The saturation field of a spin-(1, ½) Heisenberg strip with two sites, three triangles and one square per cell

Each cell n ∈ ℤ has spins aₙ and bₙ of lengths 1 and ½ (ħ = 1), and

H = H₀ − h Sᶻ_total, with H₀ = Σₙ [aₙ·bₙ + bₙ·aₙ₊₁ + aₙ·aₙ₊₁ + aₙ·aₙ₊₂ + bₙ·bₙ₊₁].

Bracket h_sat, the least h at which the polarized state is a ground state.

Upper bounds are rounded up.

The polarized state has ⟨H₀⟩ = 2 × 1/2 + 2 × 1 + 1/4 = 3.25 per cell. A magnon (one spin lowered by a step) of momentum k costs an eigenvalue of h + T, where the Hermitian matrix T has

T_aa = −5 + 2 cos k + 2 cos 2k, T_bb = −3 + cos k, T_ab = 0.5√2 (1 + e^(−ik)).

With u = cos k, det(h + T) = h² + 4u²h + 3uh − 10h + 4u³ − 10u² − 14u + 20. This is h(h − 3) at k = 0 and (h − 5)(h − 4) at k = π. Over all k, the largest root in h occurs at k ≈ 0.572π. Below it a magnon lowers the energy, so h_sat ≥ h₁ ≈ 7.43173.

For each spin let ν = s − Sᶻ and β = S⁺/√(2s). Then, summing the quadratic form over sites, H = const + β†(h + T)β + V, with

V = Σₙ [ν(aₙ)ν(bₙ) + ν(bₙ)ν(aₙ₊₁) + ν(aₙ)ν(aₙ₊₁) + ν(aₙ)ν(aₙ₊₂) + ν(bₙ)ν(bₙ₊₁) + (h − 5) ν(aₙ)(ν(aₙ) − 1)/2].

Every part is nonnegative at h₁, so h_sat = h₁ exactly.

For comparison, H is the sum of the translates of

K = (1/2) (a₁·b₁ + a₂·b₂ + b₁·a₂ + b₂·a₃ + a₁·a₂ + a₂·a₃) + a₁·a₃ + b₁·b₂ − h[(1/3) (aᶻ₁ + aᶻ₂ + aᶻ₃) + (1/2) (bᶻ₁ + bᶻ₂)],

whose polarized state lies below all its states with 1, 2, 3 and 4 magnons beyond h ≈ 8.420, 6.952, 5.427 and 4.447 respectively (no larger number needs more than the highest of these), so h_sat ≤ 8.420. Adding to K the best terms that cancel between translates gives 7.43174.

With coupling g on bₙ·bₙ₊₁, the cluster a₁…b₃ confirms each h₁ as h_sat to 0.00001:

g | h₁ | reached at
−1 | 7.3652 | k ≈ 0.573π
0.25 | 7.3997 | k ≈ 0.573π
0.5 | 7.4091 | k ≈ 0.573π
1.5 | 7.4614 | k ≈ 0.573π
2 | 7.5016 | k ≈ 0.574π
3 | 8 | k = π